Zero-point isotope shift between ⁷⁸Se¹⁶O and ⁸⁰Se¹⁶O

The ³Σ⁻ state of ⁷⁸Se¹⁶O, not rotating and with electron spin ignored, is modelled in cm⁻¹ on the whole line by

H = −4.585745 d²/dx² + V, V = 47580y² + 800y³ + 4300y⁴ − 1000y⁵, y = 1 − e⁻ˣ < 1.

Here x = 1.9(r − 1.648) for a bond length r in Å, and the reduced mass 13.2707 u gives the kinetic coefficient K = 4.585745. V was fitted to B3LYP/def2-TZVPP energies from 1.47 to 1.94 Å (rms error 5 cm⁻¹ about its unrounded minimum) and made to keep a single well outside that range; the rounded numbers define H.

For ⁸⁰Se¹⁶O (reduced mass 13.32748 u) V is the same and K = 4.566208. With E(K) the lowest eigenvalue, bound Δ = E(4.585745) − E(4.566208), and the rms spread of r in ⁷⁸Se¹⁶O. All claims are about this model, not about experiment.

Bounds, including derived ones and any figure marked "at least", are rounded outwards (lower ones down, upper ones up). Percentages of Δ come from the printed bounds, and ⟨V⟩ is the printed upper bound less the kinetic energy.

Sturm's theorem gives V ≥ 47590(y + 4.4×10⁻⁵)² − 0.13, a Morse curve, so at each K used below

E(K) ≥ 1.000044√(47590K) − K/4 − 0.13.

This is 465.901 for ⁷⁸Se¹⁶O and 464.909 for ⁸⁰Se¹⁶O. The state exp(−px − be⁻ˣ) has kinetic energy Kp/2. For ⁷⁸Se¹⁶O, p = 101.51 and b = 102 give 232.749487 and ⟨V⟩ ≈ 233.540564, so E ≤ 466.290051, with energy variance 0.5208. For ⁸⁰Se¹⁶O, p = 101.71 and b = 102.2 give 232.214508 and ⟨V⟩ ≈ 233.082942, so E ≤ 465.297450, with energy variance 0.5100. From V ≥ 47700y² − 5, the next levels are at least 1387.7 and 1384.8. Temple's inequality subtracts 0.5208/921.41 and 0.5100/919.50, leaving the lower bounds 466.289485 and 465.296894.

Subtracting gives 0.60 ≤ Δ ≤ 1.39 with the Morse bound. But H is linear in K, so E(K) is concave, and the slope Δ/0.019537 lies between those of chords reaching a distance h further out on either side, to fictitious masses. Errors in E are then multiplied by 0.019537/h, while curvature costs more as h grows. With h = 0.2, the Morse formula gives E(4.785745) ≥ 475.929 and E(4.366208) ≥ 454.636, so

(475.929 − 466.290051)/0.2 ≤ Δ/0.019537 ≤ (465.29745 − 454.636)/0.2, or 0.941 ≤ Δ ≤ 1.042.

The table repeats this with three grades of bound on E, each also calculated at the fictitious masses. The last multiplies the trial state by a sextic in y (5 ms per mass), which gives [466.2898685, 466.2898686] and [465.2972653, 465.2972654] for the two real ones.

Δ from | Morse | Temple | Temple, 7 functions
subtraction | [0.60, 1.39] | [0.9920, 0.9932] | [0.9926031, 0.9926033]
h = 2 | [0.89, 1.14] | [0.90, 1.14] | [0.90, 1.14]
h = 0.7 | [0.94, 1.05] | [0.956, 1.036] | [0.956, 1.036]
h = 0.2 | [0.941, 1.042] | [0.980, 1.005] | [0.980, 1.005]
h = 0.05 | [0.83, 1.15] | [0.9886, 0.9967] | [0.9888, 0.9965]
h = 0.009 | [0.1, 1.9] | [0.9898, 0.9954] | [0.9910, 0.9942]

With the Morse bound, chords at h = 0.2 narrow the width from 80% of Δ to 10%. With Temple's, subtraction (0.12% of Δ) beats the best chords (0.56%, at h = 0.009). With 7 functions, subtraction (2.0×10⁻⁵% of Δ) beats the best chords (0.32%, at h = 0.009). The table's best ends give 0.9926031 ≤ Δ ≤ 0.9926033 cm⁻¹. The harmonic rule √47580·(√4.585745 − √4.566208) = 0.99609 is too high by at least 0.0034; less the Morse term 0.019537/4 it is 0.99121, too low by at least 0.0013.

The slope dE/dK is ⟨−d²/dx²⟩. Chords to K = 4.585745 ± 0.005, with 11 functions, put it between 50.738 and 50.766, so Heisenberg's inequality gives Var x ≥ 1/(4·50.766). In the other direction, the sum rule Σₙ(Eₙ − E₀)|x₀ₙ|² = 4.585745 gives Var x ≤ 4.585745/(E₁ − E₀). From V ≥ 47800(y + 0.0003)² − 5, E₂ ≥ 2307, and Lehmann's method with 10 functions proves E₁ − E₀ ≥ 926.495. Dividing by the scale 1.9 Å⁻¹, the rms spread of r in ⁷⁸Se¹⁶O lies in [3.6934, 3.7028] pm. A grid solution has 3.6984 pm, with 0.48% of the sum rule beyond n = 1 (both uncertified). The harmonic value 3.68746 pm is too low by at least 0.0059 pm.

Gaps and ratios use the printed bounds unless stated. Intermediate decimals and uncertified values are each rounded from full precision.